An expectation value from energy bounds for a soft Coulomb potential in three dimensions

(a) A particle in three dimensions has H = −∇² + V with V = −2/√(1 + r²) − 10/(1 + r²)^(3/2) (ħ²/2m = 1). E₀ is its lowest energy. Enclose ⟨1/√(r² + 1)⟩₀, the average in the eigenstate of energy E₀.
(b) As in (a), with V = −16/√(1 + r²) − 10/(1 + r²)^(3/2).

Bounds are rounded outwards (lower ones down, upper ones up). Gaps and percentages come from the rounded numbers as printed.

(a) The ground state has no node, so work among radial states. Here ∇²ψ = ψ″ + 2ψ′/r, with weight r². Put y = 1/√(1 + r²) ∈ (0, 1], so that y′ = −ry³, r² = 1/y² − 1 and V = −2y − 10y³.

If H + λO ≥ e, then E₀ + λ⟨O⟩₀ ≥ e. With an upper bound on E₀, each sign of λ bounds ⟨O⟩₀ from one side. Here O = y. Take ψ = φ = y⁴, so that ψ′/φ = −4ry². Averaging over the normalized φ², ⟨yⁿ⁺²⟩/⟨yⁿ⟩ = (n + 5)/(n + 8) and ⟨y⟩ = 256/(105π) (a ratio of beta functions), so ⟨y⟩ = 256/(105π), ⟨y²⟩ = 5/8, ⟨y³⟩ = 512/(315π) and ⟨y⁴⟩ = 7/16. Then
  kinetic = ⟨16y² − 16y⁴⟩ = 10 − 7 = 3
  potential = ⟨−2y − 10y³⟩ = −512/(105π) − 1024/(63π) = −6656/(315π)
and E₀ ≤ 3 − 6656/(315π) < −3.72. That decimal is used below.

For real W(r), integrating ‖ψ′ + Wψ‖² by parts gives H = A†A + U, with A = d/dr + W and U = V + div W − W², where div W = W′ + 2W/r. As A†A ≥ 0, H ≥ inf U, and a number lies under U if the difference can be written with no negative term.

With λ = 4, V becomes 2y − 10y³. For W = r(19y/20 + 31y²/20),
  div W = 19y/10 + 31y²/20 + 19y³/20 + 31y⁴/10 and W² = 361/400 + 589y/200 + 3y²/2 − 589y³/200 − 961y⁴/400
  U = −361/400 + 191y/200 + y²/20 − 1221y³/200 + 2201y⁴/400
  U + 1 = (y − 3/4)²(1089/6400 + 1719y/800 + 2201y²/400) + 183/102400 + y/640 + y²/128 ≥ 0
so H + 4O ≥ −1. Hence ⟨O⟩₀ ≥ (−1 + 3.72)/4 = 17/25 = 0.68.

With λ = −10, V becomes −12y − 10y³. For W = 10ry/3,
  div W = 20y/3 + 10y³/3 and W² = 100/9 − 100y²/9
  U = −100/9 − 16y/3 + 100y²/9 − 20y³/3
  U + 12 = 8/9 − 16y/3 + 100y²/9 − 20y³/3 = (1 − y)[(20/3)(y − 1/3)² + 4/27] ≥ 0
so H − 10O ≥ −12. Hence ⟨O⟩₀ ≤ (−12 + 3.72)/(−10) = 207/250 = 0.828.

So 0.680 ≤ ⟨1/√(r² + 1)⟩₀ ≤ 0.828, a gap of 106% of the observable's standard deviation (0.139). Numerically (uncertified) ⟨1/√(r² + 1)⟩₀ ≈ 0.7597. On the same scale the lower bound misses it by 57%, and the upper by 49%.

(b) Put y = 1/√(1 + r²) ∈ (0, 1], so that y′ = −ry³, r² = 1/y² − 1 and V = −16y − 10y³.

Take ψ = φ = y^(9/2), so that ψ′/φ = −9ry²/2. Averaging over the normalized φ², ⟨yⁿ⁺²⟩/⟨yⁿ⟩ = (n + 6)/(n + 9) and ⟨y⟩ = 525π/2048 (a ratio of beta functions), so ⟨y⟩ = 525π/2048, ⟨y²⟩ = 2/3, ⟨y³⟩ = 735π/4096 and ⟨y⁴⟩ = 16/33. Then
  kinetic = ⟨81y²/4 − 81y⁴/4⟩ = 27/2 − 108/11 = 81/22
  potential = ⟨−16y − 10y³⟩ = −525π/128 − 3675π/2048 = −12075π/2048
and E₀ ≤ 81/22 − 12075π/2048 < −14.84. That decimal is used below.

With λ = 6, V becomes −10y − 10y³. For W = 19ry/6,
  div W = 19y/3 + 19y³/6 and W² = 361/36 − 361y²/36
  U = −361/36 − 11y/3 + 361y²/36 − 41y³/6
  U + 21/2 = 17/36 − 11y/3 + 361y²/36 − 41y³/6 = (1 − y)[(41/6)(y − 1/4)² + 13/288 + 2y/9] ≥ 0
so H + 6O ≥ −21/2 = −10.5. Hence ⟨O⟩₀ ≥ (−21/2 + 14.84)/6 = 217/300 > 0.723.

With λ = −15, V becomes −31y − 10y³. For W = r(47y/10 − y²/4),
  div W = 47y/5 − y²/4 + 47y³/10 − y⁴/2 and W² = 2209/100 − 47y/20 − 8811y²/400 + 47y³/20 − y⁴/16
  U = −2209/100 − 77y/4 + 8711y²/400 − 153y³/20 − 7y⁴/16
  U + 553/20 = (1 − y)[(y − 2/3)²(733/7500 + 7y/16) + (85731/10000)(y − 296/369)²] ≥ 0
so H − 15O ≥ −553/20 = −27.65. Hence ⟨O⟩₀ ≤ (−553/20 + 14.84)/(−15) = 427/500 = 0.854.

So 0.723 ≤ ⟨1/√(r² + 1)⟩₀ ≤ 0.854, a gap of 120% of the observable's standard deviation (0.109). Numerically (uncertified) ⟨1/√(r² + 1)⟩₀ ≈ 0.8245. On the same scale the lower bound misses it by 93%, and the upper by 27%.